Onsager's bound for 72 line charges in an anisotropic harmonic trap

72 classical line charges (or point vortices) move in a plane, each of charge q = 1. A pair at distance r has the energy −qq′ ln r, and the trap gives each particle (x² + 9y²)/2. Enclose the lowest energy E₀.

Bounds are rounded outwards (lower ones down, upper ones up). Gaps come from the printed bounds.

Onsager's idea is to smear each charge over a disc of radius a. By Newton's theorem that can only lower the repulsions, and it adds the self-energy q²(1/8 − ½ ln a). The result is a charged fluid, whose energy is convex in its density, so it can't lie below the fluid's equilibrium.

The fluid. A uniform ellipse with charge Q = 72 and semi-axes X, Y has the inner field 2Q(x/X, y/Y)/(X + Y). To cancel the trap it needs X(X + Y) = 144 and Y(X + Y) = 16. So (X + Y)² = 160, X = 11.3842 and Y = 1.2649. Its energy is Q²[3/8 − ½ ln((X + Y)/2)] = 5184[3/8 − ¼ ln(40)] = −2836.788.

Smearing also raises a particle's trap energy by (5/4)qa². The two costs are least at a² = (1/5)q, when the disc has the fluid's density, and then total q²(3/8 − ½ ln a). So a = 0.4472, and with the unrounded a each particle costs 0.77736. Subtracting 55.970 gives E₀ ≥ −2892.758.

The best of 300 numerical descents gives −2892.758 ≤ E₀ ≤ −2892.301. Smearing adds 3.600 to each of its second moments Σqx², which the table compares with the fluid's.
axis | fluid's edge | farthest particle | fluid's moment | crystal's | smeared crystal's
x | 11.38 | 10.83 | 2333 | 2331 | 2335
y | 1.26 | 0.84 | 28.80 | 24.98 | 28.58

Overlapping discs account for 17.2% of the gap (uncertified, from unrounded values): 109 pairs within 0.89, the closest at 0.73. The rest is the smeared crystal's energy above the fluid's. Relative to Σq² = 72, the gap is 0.63%. Other shapes, each at its best size, do no better:
smearing | lower bound | gap
hollow rings | −2896.24 | 5.5%
Gaussian clouds | −2894.15 | 2.6%